The low levels of LiH₁₀¹²⁺ as a centred pentagonal antiprism

Nucleus 1 (charge 3) is at (0,0,0); nuclei 2–6 (charge 1) are at height z = 1.6, 1.7 from the z axis, at azimuths 0°, 72°, …, 288°; nuclei 7–11 (charge 1) are at height z = −1.6, 1.7 from the z axis, at azimuths 36°, 108°, …, 324°. They are held fixed. An electron in ℝ³, at distances r₁, …, r₁₁ from them, has H = −½Δ − 3/r₁ − 1/r₂ − … − 1/r₁₁ in atomic units. Which levels lie below −4.5, and in what order?

Bounds are rounded outwards (lower ones down, upper ones up). Gaps come from the printed bounds, as does the estimate's percentage error, which is rounded down.

The point group D₅d makes the sites within {2–11} equivalent. Its 8 symmetry sectors are named here by a function that belongs to each, about the centroid, (s) being the invariant one and φ the azimuth; (x,y), (xy), (xz) and (xyz) are 2-fold. The second level of (s) is called 2(s). One s orbital on each of the 11 sites spans 2×(s), (x,y), (z), (xy), (xz) and (xyz), and the 33 p orbitals span 2×(s), 4×(x,y), 3×(z), 3×(xy), 3×(xz), 3×(xyz), (sin 5φ) and (z sin 5φ).

Charge 3 alone has shells at −9/2, −9/8 and −1/2, and the others add −4.28 at its site. First-order perturbation theory within each shell is uncertified, and its states needn't resemble the true ones. Matched to each sector's levels by rank, it puts 1(s) near −8.784, 1(z) near −5.435, 1(x,y) near −5.203, 2(s) near −5.169 and 1(xz) near −3.702.

By Birman–Schwinger, the levels below −(3)²/2 are as many as the eigenvalues above 3 of Σ ZᵢPᵢₙ/n, where Zᵢ is site i's charge and Pᵢₙ projects on its shell n of Sturmians (hydrogen orbitals with exponent 3) in the inner product of −½Δ + 4.5. Past shell N, replacing 1/n by 0 can only lower that count, and by 1/(N+1) only raise it. The larger count is finite once 13/(N+1) < 3, from N = 4 on. Interval arithmetic gives these numbers of levels in each sector, and of states in all:
N | (s) | (x,y) | (z) | (xz) | others | states | time
2 | ≥1 | ≥0 | ≥0 | ≥0 | ≥0 | ≥1 | 20 ms
3 | ≥1 | ≥0 | ≥0 | ≥0 | ≥0 | ≥1 | 20 ms
4 | 1–5 | 0–4 | 0–4 | 0–2 | 0–4 | 1–29 | 70 ms
6 | 1–3 | 1 | 1–2 | 0–1 | 0 | 4–9 | 0.1 s
8 | 2 | 1 | 1 | 1 | 0 | 7 | 0.3 s
So exactly 7 states, not counting spin, lie below −4.5.

Moving the exponent from 3 until a count changes encloses each level E.
level | N=4 (0.2 s) | N=8 (0.4 s) | N=13 (3.7 s) | functions | last gap/(−E)
1(s) | [−12.6, −5.6] | [−9.29, −8.21] | [−8.91, −8.62] | 524 | 3%
2(s) | [−6.64, −3.38] | [−5.55, −5.17] | [−5.417, −5.331] | 524 | 2%
1(x,y) | [−6.33, −3.48] | [−5.343, −5.265] | [−5.3264, −5.3172] | 901 | 0.2%
1(z) | [−6.46, −3.71] | [−5.537, −5.474] | [−5.5217, −5.5130] | 519 | 0.2%
1(xz) | [−5.98, −2.80] | [−4.72, −4.54] | [−4.683, −4.666] | 901 | 0.4%
Of 9 pairs of levels in different sectors, these columns order 0, 7 and 9. N = 13 proves 1(s) < 1(z) < 2(s) < 1(x,y) < 1(xz).

The first excitation, to 1(z), costs between 3.09 and 3.40. The first-order estimate wrongly puts 1(x,y) below 2(s). The estimate −3.702 for 1(xz) is at least 20% too high.

With all lengths times 0.5, N = 13 gives 1(s) in [−13.079, −13.018], 1(z) in [−9.2472, −9.2412], 2(s) in [−8.283, −8.229], 1(x,y) in [−8.7236, −8.7184] and 1(xz) in [−7.144, −7.133]. So on the way 2(s) crosses 1(x,y).